The order of the levels of a Green–Sellin–Zachor potential

In the continuum in three dimensions, H = −½∇² + V(r) in atomic units, with V(r) = −(1 + 12/(1 + 0.5(e^(2r) − 1)))/r. A level's label starts with its number of radial nodes plus ℓ + 1. In what order do the lowest levels come, and how short a proof does each step have?

Bounds are rounded outwards (lower ones down, upper ones up), and each staircase's heights away from the curve that it bounds, sometimes with an extra margin. Gaps between levels come from the printed numbers.

At a fixed energy ε, w = √r times the radial function obeys w″ = Qw in the variable ln r, with Q = (ℓ + ½)² + 2r²(V − ε). By Sturm's theorem its zeros count the sector's levels below ε, and raising Q can only remove zeros. So a staircase above Q can prove that one level is below ε, and a staircase below Q that the next is above. The table lists consecutive levels from a validated integration, with the running number of states, not counting spin. It then gives the gap to the next level, between the middles of their intervals and relative to the lower one's binding energy, a separating ε, and the fewest steps found for the two staircases, with at most 60 each and round radii.

level | E between | states | gap | ε | steps
1s | −72.57 and −72.56 | 1 | 86% | −29 | 5 + 4
2s | −10.017 and −10.016 | 2 | 2.4% | – | none found
2p | −9.780 and −9.779 | 5 | 91% | −5 | 6 + 6
3s | −0.9042 and −0.9041 | 6 | 28% | – | none found
3p | −0.6481 and −0.6480 | 9 | 80% | −0.3 | 17 + 9
4s | −0.1316 and −0.1315 | 10 | 28% | −0.11 | 32 + 16
4p | −0.09517 and −0.09516 | 13 | 4.7% | – | none found
3d | −0.09068 and −0.09067 | 18 | 37% | −0.067 | 53 + 26
5s | −0.05683 and −0.05682 | 19 | – | – | –

Three of these pairs of staircases are written out below. On a step of height ±k², let a be k times its length in ln r. Then y = w′/w becomes k(y + k tanh a)/(k + y tanh a) for +k², and k(y − k tan a)/(k + y tan a) for −k². A finite first step starts w at y = k, and the last step adds a zero if it's entered with y < −k. A wall is an infinitely high step, which starts w at zero or ends the count. Each row gives the radius where a step ends, its height (proved in interval arithmetic), a, the new y and the zeros so far. The proof itself uses unrounded a and y.

For 1s < −29, Q = 0.25 − 2r + 58r² − 48r/(1 + e^(2r)), and a staircase above Q must give at least one zero:
r | height | a | y | zeros
0.028 | 0.26 | – | 0.5099 | 0
0.068 | −0.41 | 0.5682 | 0.06706 | 0
0.25 | −1.13 | 1.384 | −4.167 | 0
0.5 | 7.3 | 1.873 | 3.375 | 1
∞ | wall | – | – | 1

For 2s > −29, Q = 0.25 − 2r + 58r² − 48r/(1 + e^(2r)), and a staircase below Q must give at most one zero:
r | height | a | y | zeros
0.0085 | 0.03 | – | 0.1732 | 0
0.032 | −0.5 | 0.9374 | −0.5922 | 0
0.38 | −1.82 | 3.338 | −0.9434 | 1
∞ | 2.05 | – | k ≈ 1.432 | 1

For 2p < −5, Q = 2.25 − 2r + 10r² − 48r/(1 + e^(2r)), and a staircase above Q must give at least one zero:
r | height | a | y | zeros
0.135 | 2.26 | – | 1.503 | 0
0.245 | −0.64 | 0.4768 | 0.5532 | 0
0.59 | −2.1 | 1.274 | −1.860 | 0
0.8 | 0.6 | 0.2359 | −3.786 | 0
1.25 | 10.83 | 1.469 | 23.84 | 1
∞ | wall | – | – | 1

For 3s > −5, Q = 0.25 − 2r + 10r² − 48r/(1 + e^(2r)), and a staircase below Q must give at most two zeros:
r | height | a | y | zeros
0.0065 | 0.08 | – | 0.2828 | 0
0.0185 | −0.22 | 0.4906 | 0.02443 | 0
0.038 | −0.69 | 0.5979 | −0.5307 | 0
0.073 | −1.47 | 0.7916 | −3.157 | 0
0.94 | −4.91 | 5.662 | −0.7791 | 2
∞ | 1.23 | – | k ≈ 1.109 | 2

For 3p < −0.3, Q = 2.25 − 2r + 0.6r² − 48r/(1 + e^(2r)), and a staircase above Q must give at least two zeros:
r | height | a | y | zeros
0.057 | 2.26 | – | 1.503 | 0
0.097 | 0.85 | 0.4902 | 1.104 | 0
0.135 | −0.04 | 0.06611 | 0.7989 | 0
0.17 | −0.81 | 0.2075 | 0.5135 | 0
0.21 | −1.46 | 0.2553 | 0.1783 | 0
0.26 | −2.14 | 0.3124 | −0.2830 | 0
0.32 | −2.88 | 0.3524 | −0.9664 | 0
0.44 | −3.63 | 0.6067 | −3.532 | 0
1.05 | −4.68 | 1.882 | 0.5265 | 1
1.25 | −3.86 | 0.3426 | −0.1590 | 1
1.45 | −3.01 | 0.2575 | −0.6311 | 1
1.7 | −2.05 | 0.2277 | −1.072 | 1
2.05 | −0.93 | 0.1805 | −1.566 | 1
2.65 | 0.54 | 0.1886 | −2.372 | 1
3.7 | 2.96 | 0.5742 | −5.193 | 1
6.7 | 15.79 | 2.359 | 4.545 | 2
∞ | wall | – | – | 2

For 4s > −0.3, Q = 0.25 − 2r + 0.6r² − 48r/(1 + e^(2r)), and a staircase below Q must give at most three zeros:
r | height | a | y | zeros
0.0073 | 0.06 | – | 0.2449 | 0
0.0195 | −0.25 | 0.4913 | −0.01788 | 0
0.039 | −0.73 | 0.5922 | −0.6012 | 0
0.073 | −1.52 | 0.7729 | −3.439 | 0
0.25 | −4.75 | 2.683 | −1.328 | 1
1.75 | −7.51 | 5.333 | 1.495 | 3
2.6 | −3.88 | 0.7798 | −0.2590 | 3
4.2 | −1.58 | 0.6028 | −1.310 | 3
∞ | 2.38 | – | k ≈ 1.543 | 3